At which order in the interaction does each density-matrix bound fail? The metaphosphate ion (PO₃⁻), (12e, 10o)

The model geometry is planar D3h, with these bond lengths in Å: each P–O 1.50. H is the Coulomb Hamiltonian of 12 electrons in the 10 active orbitals of a ¹A₁ CASSCF/cc-pVDZ solution, with 14 inner orbitals (8 a₁, 1 b₁, 5 b₂) kept full. The orbitals listed are the canonical Hartree–Fock orbitals of this H. This finite model is defined by its integrals in double precision, and its lower bounds say nothing about the continuum.

Orbitals (C2v labels; main atomic weights):
1 (a₁): σ(P–O); O 2p 56%, P 3s 39%
2 (a₁): σ(P–O1); O1 2p 51%, O2/O3 2p 28%
3 (b₂): σ(P–O2, P–O3); O2/O3 2p 78%, P 3p 16%
4 (b₁): π(P–O); O 2p 63%, P 3p 36%
5 (a₂): nonbonding π; O2/O3 2p 97%
6 (b₁): nonbonding π; O1 2p 65%, O2/O3 2p 32%
7 (b₁): π*(P–O); P 3p 62%, O 2p 35%
8 (a₁): σ*(P–O); P 3s 49%, O 2p 36%
9 (a₁): σ*(P–O1); P 3p 41%, O2/O3 2p 9%, non-valence 31%
10 (b₂): σ*(P–O2, P–O3); P 3p 41%, O2/O3 2p 15%, non-valence 31%

The determinant Φ with occupations |2222220000⟩ lies at −565.4075 hartree. E is H's lowest singlet eigenvalue, in millihartree (mEh) from there, and −E will be called the correlation energy. Now let F be Φ's Fock operator and H(λ) = F + λ(H − F), with integrals again in double precision. E(λ) is its lowest singlet eigenvalue minus ⟨Φ|H(λ)|Φ⟩. How do the lower bounds on E(λ)/λ² depend on λ?

Energy bounds are rounded outwards (lower ones down, upper ones up). The gaps and percentages that follow come from the printed numbers.

⟨H⟩ is linear in the one- and two-electron density matrices (the moments), so its minimum under conditions that every state obeys is a lower bound, here certified in interval arithmetic. The minimizing moments are called the optimum. With annihilators a, occupations n = a†a and their total N, ⟨B†B⟩ ≥ 0 for any linear combination B of monomials aa (D), a†a† (Q) or a†a (G). For aaa (T1) or a†aa (T2), the three-electron terms cancel in ⟨B†B + BB†⟩ ≥ 0. The moments are spin-invariant, and obey the sum rules ⟨X(N − 12)⟩ = ⟨XS_z⟩ = 0 for X = 1 or a†a.

The orbital energies are −720, −465, −465, −367, −245, −245, 501, 658, 1269, 1269 mEh. As λ → 0, E/λ² tends to the MP2 energy. In it, moving electrons i,j → a,b gives −c(x² + y² − xy)/Δ, with the repulsion integrals x = (i,a|j,b) and y = (i,b|j,a), the rise Δ in orbital energies, and c = 1, 2 or 4 orderings of the indices. The largest terms are:
3,5 → 7,8: (3,7|5,8) = −8 and (3,8|5,7) = −70, so −4×(8² + 70² − 8×70)/1869 = −9.4
2,6 → 7,8: (2,7|6,8) = 8 and (2,8|6,7) = 70, so −4×(8² + 70² − 8×70)/1869 = −9.4
1,4 → 7,8: (1,7|4,8) = 25 and (1,8|4,7) = 60, so −4×(25² + 60² − 25×60)/2246 = −4.9
5,5 → 7,7: (5,7|5,7) = 83, so −83²/1492 = −4.6
6,6 → 7,7: (6,7|6,7) = 83, so −83²/1492 = −4.6
1,3 → 8,10: (1,8|3,10) = −64 and (1,10|3,8) = −48, so −4×(64² + 48² − 64×48)/3112 = −4.3
1,2 → 8,9: (1,8|2,9) = −64 and (1,9|2,8) = −48, so −4×(64² + 48² − 64×48)/3112 = −4.3
From unrounded integrals, all terms add up to −89.03 (uncertified).

Bounds on E/λ², from above by the numerically exact full-CI state Ψ, with each gap as a share of that correlation energy. Pauli caps each spin orbital at one electron, and – was not solved.
λ | weight of Φ | upper | D+Pauli | DQ | DG | DQG | DQG+T1 | DQG+T1+T2
1/32 | 0.99996 | −89.486 | −226619 (253145%) | −385 (330%) | −100.79 (13%) | −94.80 (5.9%) | −91.439 (2.2%) | –
1/16 | 0.99984 | −89.955 | −114143 (126789%) | −383 (326%) | −101.48 (13%) | −95.34 (6.0%) | −91.909 (2.2%) | –
1/8 | 0.9994 | −90.9282 | −57892 (63568%) | −379 (317%) | −103.01 (13%) | −96.48 (6.1%) | −92.909 (2.2%) | −90.9298 (0.0018%)
1/4 | 0.9973 | −93.0266 | −29740 (31869%) | −372 (300%) | −106.46 (14%) | −98.99 (6.4%) | −95.15 (2.3%) | −93.0355 (0.0096%)
1/2 | 0.9881 | −97.9010 | −15611 (15846%) | −370 (278%) | −114.67 (17%) | −105.02 (7.3%) | −100.62 (2.8%) | −97.9597 (0.060%)
1 | 0.937 | −111.121 | −8461 (7514%) | −462 (316%) | −138.7 (25%) | −122.84 (11%) | −116.89 (5.2%) | −111.654 (0.48%)
2 | 0.437 | −163.2 | −4761 (2817%) | −1157 (609%) | −258.3 (58%) | −218.2 (34%) | −206.9 (27%) | −184.4 (13%)
−1/2 | 0.9911 | −83.1493 | −46968 (56386%) | −636 (665%) | −93.96 (13%) | −89.66 (7.8%) | −86.67 (4.2%) | −83.1742 (0.030%)
−1 | 0.965 | −79.5662 | −25920 (32477%) | −3717 (4572%) | −93.42 (17%) | −90.23 (13%) | −86.89 (9.2%) | −79.7272 (0.20%)
seconds at λ = 1 | – | – | 0.2 | 0.2 | 0.3 | 0.3 | 0.9 | 8.3

If a gap in E goes as λᵖ, then doubling λ multiplies the gap in E/λ² by 2ᵖ⁻².
conditions | λ | p
D+Pauli | 1/32 to 1/16 | 2 + log₂(114053.045/226529.514) = 1.0
DQ | 1/32 to 1/16 | 2 + log₂(293.045/295.514) = 2.0
DG | 1/32 to 1/16 | 2 + log₂(11.525/11.304) = 2.0
DQG | 1/32 to 1/16 | 2 + log₂(5.385/5.314) = 2.0
DQG+T1 | 1/32 to 1/16 | 2 + log₂(1.954/1.953) = 2.0
DQG+T1+T2 | 1/8 to 1/4 | 2 + log₂(0.0089/0.0016) = 4.5
To judge by these couplings: D+Pauli fails already at first order; DQ, DG, DQG and DQG+T1 get the second-order (MP2) term wrong; DQG+T1+T2 has an error that falls much faster than λ².

An eigenvalue is the least value of a condition's mean square over B with coefficients of norm 1. These are uncertified, like the moments below (– if above −10⁻⁵).
λ | 1/8 | 1/4 | 1/2 | 1 | 2 | −1/2 | −1
G at the DQ optimum | −0.0098 | −0.036 | −0.12 | −0.46 | −2.5 | −0.21 | −2.9
T1 at the DQG optimum | −0.00003 | −0.00014 | −0.00063 | −0.0034 | −0.055 | −0.00052 | −0.0024
T2 at the DQG optimum | −0.00005 | −0.00021 | −0.00099 | −0.0057 | −0.087 | −0.00088 | −0.0045

At λ = 1/4, the DQ optimum violates G, for example on orbitals 1 [σ(P–O)] and 2 [σ(P–O1)]. Take B₁ = a†₂↓a₁↓ and B₂ = a†₁↑a₂↑.
rounded mean of | Ψ | DQ
B₁†B₁ = n₁↓(1−n₂↓) = n₁↓ − n₁↓n₂↓ | 0.0006 | 0.0008
B₂†B₂ = (1−n₁↑)n₂↑ = n₂↑ − n₁↑n₂↑ | 0.0003 | −0.0003
B₁†B₂ = a†₁↓a₂↓a†₁↑a₂↑ = a†₁↑a†₁↓a₂↓a₂↑ | 0.0001 | 0.0013
The last column's −0.0003 for B₂ is already impossible, and the cross term makes it worse. For B = B₁ − B₂, ⟨B†B⟩ = 0.0008 − 0.0003 − 2×0.0013 = −0.0021, against 0.0007 in Ψ.

At λ = 1/4, the DQG optimum violates T1, for example on orbitals 2 [σ(P–O1)], 3 [σ(P–O2, P–O3)], 8 [σ*(P–O)], 9 [σ*(P–O1)] and 10 [σ*(P–O2, P–O3)]. Take B₁ = a₁₀↑a₉↑a₃↑ and B₂ = a₉↑a₈↑a₂↑ (braces are anticommutators).
rounded mean of | Ψ | DQG
{B₁†, B₁} = n₃↑n₉↑n₁₀↑ + (1−n₃↑)(1−n₉↑)(1−n₁₀↑) = 1 − n₃↑ − n₉↑ − n₁₀↑ + n₃↑n₉↑ + n₃↑n₁₀↑ + n₉↑n₁₀↑ | 0.00034 | 0.00036
{B₂†, B₂} = n₂↑n₈↑n₉↑ + (1−n₂↑)(1−n₈↑)(1−n₉↑) | 0.00007 | 0.00000
{B₁†, B₂} = −[n₉↑ + (1−n₉↑)]a†₃↑a†₁₀↑a₈↑a₂↑ = −a†₃↑a†₁₀↑a₈↑a₂↑ | −0.00015 | −0.00015
In the last column B₂ has a mean square of about zero, which by Cauchy–Schwarz leaves no room for such a cross term. For B = B₁ + 2B₂, ⟨B†B + BB†⟩ = 0.00036 + 4×0.00000 − 4×0.00015 = −0.00024, against 0.00002 in Ψ.

At λ = 1/4, the DQG optimum violates T2, for example on orbitals 1 [σ(P–O)], 4 [π(P–O)] and 8 [σ*(P–O)]. Take B₁ = a†₄↓a₈↑a₄↑ and B₂ = a†₁↓a₈↑a₁↑.
rounded mean of | Ψ | DQG
{B₁†, B₁} = n₄↑(1−n₄↓)n₈↑ + (1−n₄↑)n₄↓(1−n₈↑) = n₄↓ − n₄↑n₄↓ + n₄↑n₈↑ − n₄↓n₈↑ | 0.00019 | 0.00017
{B₂†, B₂} = n₁↑(1−n₁↓)n₈↑ + (1−n₁↑)n₁↓(1−n₈↑) | 0.00014 | −0.00001
{B₁†, B₂} = [n₈↑ + (1−n₈↑)]a†₁↓a†₄↑a₄↓a₁↑ = a†₁↓a†₄↑a₄↓a₁↑ | −0.00004 | −0.00009
The last column's −0.00001 for B₂ is already impossible, and the cross term makes it worse. For B = B₁ + 2B₂, ⟨B†B + BB†⟩ = 0.00017 − 4×0.00001 − 4×0.00009 = −0.00023, against 0.00059 in Ψ.

At λ = 2, the DQ optimum violates G, for example on orbitals 5, 6 [nonbonding π], 9 [σ*(P–O1)] and 10 [σ*(P–O2, P–O3)]. Take B₁ = a†₁₀↑a₅↓ and B₂ = a†₉↑a₆↓.
rounded mean of | Ψ | DQ
B₁†B₁ = n₅↓(1−n₁₀↑) = n₅↓ − n₅↓n₁₀↑ | 0.841 | −0.163
B₂†B₂ = n₆↓(1−n₉↑) = n₆↓ − n₆↓n₉↑ | 0.841 | −0.163
B₁†B₂ = a†₅↓a₁₀↑a†₉↑a₆↓ = −a†₅↓a†₉↑a₁₀↑a₆↓ | 0.001 | −0.633
The last column's −0.163 for B₁ is already impossible, and the cross term makes it worse. For B = B₁ + B₂, ⟨B†B⟩ = −0.163 − 0.163 − 2×0.633 = −1.592, against 1.684 in Ψ.

At λ = −1, the DG optimum violates Q, for example on orbitals 5, 6 [nonbonding π]. Take B₁ = a†₅↑a†₅↓ and B₂ = a†₆↑a†₆↓.
rounded mean of | Ψ | DG
B₁†B₁ = (1−n₅↑)(1−n₅↓) = 1 − n₅↑ − n₅↓ + n₅↑n₅↓ | 0.0037 | 0.0066
B₂†B₂ = (1−n₆↑)(1−n₆↓) = 1 − n₆↑ − n₆↓ + n₆↑n₆↓ | 0.0037 | 0.0066
B₁†B₂ = a₅↓a₅↑a†₆↑a†₆↓ = a†₆↑a†₆↓a₅↓a₅↑ | 0.0035 | 0.0084
In the last column the cross term's size exceeds the Cauchy–Schwarz limit √(0.0066×0.0066) = 0.0066. For B = B₁ − B₂, ⟨B†B⟩ = 0.0066 + 0.0066 − 2×0.0084 = −0.0036, against 0.0004 in Ψ.

The DQ gap is 13 times the DG gap with repulsion (λ = 1), and 263 times it with attraction (λ = −1).